Ground-state bootstrap of a Kerr oscillator with one-photon driving

A bosonic mode a has, with no cut-off on the number of quanta,
  H = 0.25a†³a³ − 0.5a†²a² − 4a†a − 0.5(a† + a).
Bound its lowest eigenvalue E₀ on both sides.

Bounds, including derived ones, are rounded outwards (lower ones down, upper ones up). Widths and growth factors come from the printed numbers.

Means are taken in a ground state, averaged over complex conjugation, so they are real. The equation of motion is
  [a, H] = 0.75a†²a³ − a†a² − 4a − 0.5
For y(m, n) = ⟨a†ᵐaⁿ⟩, stationarity is the recursion
  0.75(m − n) y(m + 2, n + 2) + 0.25(m − n)(3m + 3n − 7) y(m + 1, n + 1) + 0.25(m − n)(m² + mn + n² − 5m − 5n − 12) y(m, n) + 0.5n y(m, n − 1) − 0.5m y(m − 1, n) = 0
Some of its first cases, as ⟨[O, H]⟩ = 0, are
  O = a: 0.75⟨a†²a³⟩ − ⟨a†a²⟩ − 4⟨a⟩ − 0.5 = 0
  O = a²: 1.5⟨a†²a⁴⟩ − 0.5⟨a†a³⟩ − 9⟨a²⟩ − ⟨a⟩ = 0
  O = a†a²: 0.75⟨a†³a⁴⟩ + 0.5⟨a†²a³⟩ − 5⟨a†a²⟩ + 0.5⟨a²⟩ − ⟨a†a⟩ = 0
  O = a³: 2.25⟨a†²a⁵⟩ + 1.5⟨a†a⁴⟩ − 13.5⟨a³⟩ − 1.5⟨a²⟩ = 0
No operator lowers the ground energy, so ⟨O†[H, O]⟩ ≥ 0:
  O = a: −0.75⟨a†³a³⟩ + ⟨a†²a²⟩ + 4⟨a†a⟩ + 0.5⟨a⟩ ≥ 0
  O = a†: 0.75⟨a†³a³⟩ + 1.25⟨a†²a²⟩ − 6⟨a†a⟩ − 0.5⟨a⟩ − 4 ≥ 0
  O = a†a: 0.5⟨a⟩ ≥ 0
  O = a²: −1.5⟨a†⁴a⁴⟩ + 0.5⟨a†³a³⟩ + 9⟨a†²a²⟩ + ⟨a†a²⟩ ≥ 0
  O = a†²: 1.5⟨a†⁴a⁴⟩ + 11.5⟨a†³a³⟩ + 6⟨a†²a²⟩ − ⟨a†a²⟩ − 39⟨a†a⟩ − 2⟨a⟩ − 18 ≥ 0

For a short certificate, H equals −17.3 + v†Gv, where the positive pivots of G's Gaussian elimination show that it is a sum of squares:
  v = (a†a², a†a, a, 1), G = [0.25, 0, −0.743, −0.268; 0, 0.736, 0.268, −3.53; −0.743, 0.268, 2.324, −0.5; −0.268, −3.53, −0.5, 17.3], pivots ≈ 0.25, 0.74, 0.018, 0.075
So E₀ ≥ −17.3.

By themselves, squares O†O with O above degree 3 add nothing, since their leading terms can't cancel. They count in the rows that impose both ⟨O†O⟩ ≥ 0 and ⟨O†[H, O]⟩ ≥ 0. The table has the least and greatest ⟨H⟩ that the constraints allow, for all O up to a degree, from exactly checked semidefinite duals. The width between them is relative to 5.47, the best upper bound's gain over the best coherent state, whose energy is about −11.522.

constraints | free moments | lower | upper | width | seconds
squares only | 15 | −17.026 | none | — | 0.02
both, degree 3 | 17 | −17.024 | −16.54 | 0.088 | 0.05
both, degree 4 | 22 | −17.021 | −16.87 | 0.028 | 0.09
both, degree 5 | 27 | −17.021 | −16.972 | 0.0090 | 0.2
both, degree 6 | 32 | −16.98922248 | −16.98922247 | 1.8×10⁻⁹ | 0.4

A trial state with 70 oscillator states gives E₀ ≤ −16.98922247. With constraints left out at degree 5, each bound's distance from the opposite end of the best interval, [−16.98922248, −16.98922247], grows by the factor in brackets:

restriction | lower | upper
O above degree 3 only annihilates | −17.022 (×1.0) | −16.58 (×24)
O above degree 3 has at most one creation operator | −17.021 (×1.0) | −16.75 (×14)
⟨O†[H, O]⟩ ≥ 0 only to degree 4, stationarity kept | −17.021 (×1.0) | −16.949 (×2.3)
⟨O†O⟩ only to degree 4 | −17.021 (×1.0) | −16.963 (×1.5)

With ⟨H⟩ at most the trial state's energy, the constraints bound other means, beside uncertified values.

mean of | certified at degree 5 | an optimum with squares only
a†a | [4.212, 4.291] | 4.26
a†²a² | [13.83, 14.42] | 14.13
a† + a | [2.77, 2.92] | 2.79
a†² + a² | [1.89, 2.02] | 1.83

The best coherent state, rounded to a = 1.8, gives E₀ ≤ −11.505. On the Fock states |2⟩, |3⟩, |4⟩, |5⟩, |6⟩,
  H = [−9, −0.5√3, 0, 0, 0; −0.5√3, −13.5, −1, 0, 0; 0, −1, −16, −0.5√5, 0; 0, 0, −0.5√5, −15, −0.5√6; 0, 0, 0, −0.5√6, −9],
and the vector (0.03, 0.29, 1, 0.62, 0.1) gives E₀ ≤ −16.98847. The ratio ⟨a†²a²⟩/⟨a†a⟩² is in [0.751, 0.813], so the number distribution is narrower than Poisson's.